Densest packings on the trellis lattice that avoid given separations

The infinite trellis lattice has sites (0,0), (0,1), repeated with periods (2,0) and (1,2), with metric R² = x² + 3y². Each site has an occupation n = 0 or 1. Pairs fall into symmetry classes, and no two particles may form a pair of an excluded class.

class | R² | example | pairs per site
2′ | 4 | (0,0) to (2,0) | 1
3 | 7 | (0,0) to (2,1) | 1
4 | 12 | (3,−1) to (0,0) | 1
5 | 13 | (0,0) to (1,2) | 2
7 | 19 | (0,0) to (4,1) | 1

Bound the greatest density θ of this hard-core gas, over all configurations, when the excluded classes are {2′, 3, 4}, {2′, 3, 4, 5} or {2′, 3, 4, 5, 7}.

An inequality that holds in every state of a small cluster can be averaged over all the cluster's symmetry images. That makes it a linear constraint on θ = ⟨n⟩ in any configuration, periodic or not. Below, a, b, c, … are the values on a cluster's sites, in order, and brackets give the classes of their pairs.

Excluding {2′, 3, 4}.
On the pair a (0,0), b (2,0) [excluded], ⟨(1−a)(1−b)⟩ = 1 − 2θ ≥ 0. Hence θ ≤ 1/2.
On the 5-site cluster a (0,0), b (−2,0), c (1,−1), d (−1,−1), e (2,0) [ab, bc, cd, de, ea excluded], one of a ≠ b, b ≠ c, c ≠ d, d ≠ e, e ≠ a must fail. Their failure rates obey 5(1 − 2θ) ≥ 1, or 2 − 5θ ≥ 0. Hence θ ≤ 2/5.
With particles only where x ≡ 0, 1 mod 5 (10-site cell), θ = 2/5 is attained.

Excluding {2′, 3, 4, 5}.
On (1,−2), (0,0), (2,0) [all pairs excluded], only one particle fits, so 1 − 3θ ≥ 0. Hence θ ≤ 1/3.
On a (0,0), b (2,0), c (0,1), d (2,1), e (−1,2), f (1,2), g (3,2), k (1,3), add these lines, whose means follow the arrows:
  −(a + b + c + d + e + f + g + k) → −8θ
Over 21 allowed states the least sum is −2, so 1 − 4θ ≥ 0. Hence θ ≤ 1/4.
With particles only at (0,0), (0,1), with periods (4,0), (2,4) (8-site cell), θ = 1/4 is attained.

Excluding {2′, 3, 4, 5, 7}.
On a (−1,−1), b (1,−1), c (−4,0), d (−2,0), e (0,0), f (2,0), g (4,0), k (−2,1), l (0,1), m (2,1), o (−3,2), p (−1,2), r (1,2), s (3,2), t (−1,3), u (1,3), add:
  −(d + f + k + m) − 2(l + o + p + r + s + t + u) → −18θ
  pt + ru − 2el → 0, in a further class 1, with R² = 3
  ad + bf − (kp + mr) → 0, in a further class 2, with R² = 4
  or + ps − (ce + eg) → 0, in a further class 6, with R² = 16
  ks + mo − (ag + bc) → 0, in a further class 10′, with R² = 28
Over 217 allowed states the least sum is −4, so 2 − 9θ ≥ 0. Hence θ ≤ 2/9.
With particles only where 6x − y ≡ 0, 2, 15, 17 mod 18 (18-site cell), θ = 2/9 is attained.

excluded classes | sites in the largest cluster that the bound uses | upper bound | packing's density | gap relative to that density
{2′, 3, 4} | 5 | 2/5 | 2/5 | 0
{2′, 3, 4, 5} | 8 | 1/4 | 1/4 | 0
{2′, 3, 4, 5, 7} | 16 | 2/9 | 2/9 | 0